Certified correlations of the spin-(1, 1, ½) Heisenberg twisted AB₂ chain

Each cell n ∈ ℤ has spins aₙ, bₙ and cₙ of lengths 1, 1 and ½ (ħ = 1), and

H = Σₙ [aₙ·bₙ + cₙ·aₙ₊₁ + 1.5 (aₙ·cₙ + bₙ·aₙ₊₁)].

Bound the mean of O = aₙ·bₙ, averaged over n, in every ground state, and then other correlations.

Bounds, including those on probabilities, are rounded outwards (lower ones down, upper ones up). Widths and probabilities come from the printed bounds.

The spectrum of O runs from −2 to 1. A matrix-product state of bond dimension χ = 48 has energy at most U = −4.8821 per cell. A ground state of H is a trial state for H + tΣₙO, so if that operator's energy is at least L(t), then t⟨O⟩ ≥ L(t) − U.

For t = 1, that operator is the sum of the translates of

K = 2 a₂·b₂ + c₁·a₂ + 1.5 a₂·c₂ + 1.5 b₁·a₂.

The lowest sectors of K begin at −4.140 for total spin 0, −5.495 for 1 and −6.404 for 2. So ⟨O⟩ ≥ (−6.404 + 4.8821)/1 ≥ −1.522.

For t = −0.5, take

K = 0.5 a₂·b₂ + c₁·a₂ + 1.5 a₂·c₂ + 1.5 b₁·a₂.

The lowest sectors of K begin at −3.675 for total spin 0, −4.003 for 1 and −4.5133 for 2. So ⟨O⟩ ≤ (−4.514 + 4.8821)/(−0.5) ≤ −0.736.

Averaged over translations, any state's density matrix on the consecutive sites b₁, c₁, a₂, b₂, c₂, a₃, b₃, c₃ (written b₁…c₃) has equal marginals on its first and last five spins. Minimizing the energy over all such matrices, at round values of t picked with hindsight from the optimization below, gives:

t | L(t) | ⟨O⟩
−1 | −4.041 | ≤ −0.841
−0.5 | −4.415 | ≤ −0.934
−0.2 | −4.7217 | ≤ −0.802
0.5 | −5.573 | ≥ −1.382
1 | −6.251 | ≥ −1.369
2 | −7.746 | ≥ −1.432

With t optimized for each side, and shown rounded, the interval closes as follows. Each row rests on separate certificates, which are not printed. Widths are fractions of the operator's spectral range.

best cluster tried of each length, by L(0) | L(0) | best t (lower, upper) | ⟨O⟩ | width | time
a₁…a₂ | −5.693 | 4.798, −1.24 | −1.844 to −0.249 | 53% | 0.4 s
b₁…c₂ | −5.047 | 1.28, −0.757 | −1.517 to −0.810 | 24% | 0.1 s
b₁…a₃ | −5.043 | 1.269, −0.75 | −1.500 to −0.820 | 23% | 0.3 s
b₁…b₃ | −4.982 | 0.8789, −0.6187 | −1.402 to −0.849 | 18% | 0.3 s
b₁…c₃ | −4.952 | 0.773, −0.498 | −1.363 to −0.934 | 14% | 0.9 s

Without any U, b₁…c₃ allows −2 to 1; with U = −3.74999 (χ = 1), −1.829 to 0.101; with U = −4.498 (χ = 2), −1.619 to −0.461; with U = −4.827 (χ = 4), −1.423 to −0.837.

The same method bounds other means. The last two columns, from the density matrix that gives L(0) and from the trial state, are uncertified.

operator | spectral range | proved on b₁…c₃ | width | at L(0) | trial state
aₙ·bₙ | 3 | −1.363 to −0.934 | 14% | −1.188 | −1.126
cₙ·aₙ₊₁ | 1.5 | −0.719 to −0.423 | 20% | −0.571 | −0.563
aₙ·cₙ | 1.5 | −0.833 to −0.571 | 17% | −0.712 | −0.711
bₙ·aₙ₊₁ | 3 | −1.579 to −1.236 | 11% | −1.416 | −1.419
(aₙ·bₙ)² | 3 | 1.878 to 2.479 | 20% | 2.197 | 2.121
bₙ·cₙ | 1.5 | 0.435 to 0.5 | 4.3% | 0.489 | 0.485
cₙ·bₙ₊₁ | 1.5 | 0.320 to 0.484 | 11% | 0.433 | 0.392
aₙ·aₙ₊₁ | 3 | 0.631 to 0.942 | 10% | 0.813 | 0.776
bₙ·bₙ₊₁ | 3 | 0.767 to 0.980 | 7.1% | 0.906 | 0.846

These averages over n have consequences. The spins cₙ and aₙ₊₁ add up to ½ with mean probability 61.5 to 81.3%. The spins aₙ and cₙ are entangled for at least some n, as −0.571 < −0.5, the limit for separable states. The spins bₙ and aₙ₊₁ are entangled for at least some n, as −1.236 < −1.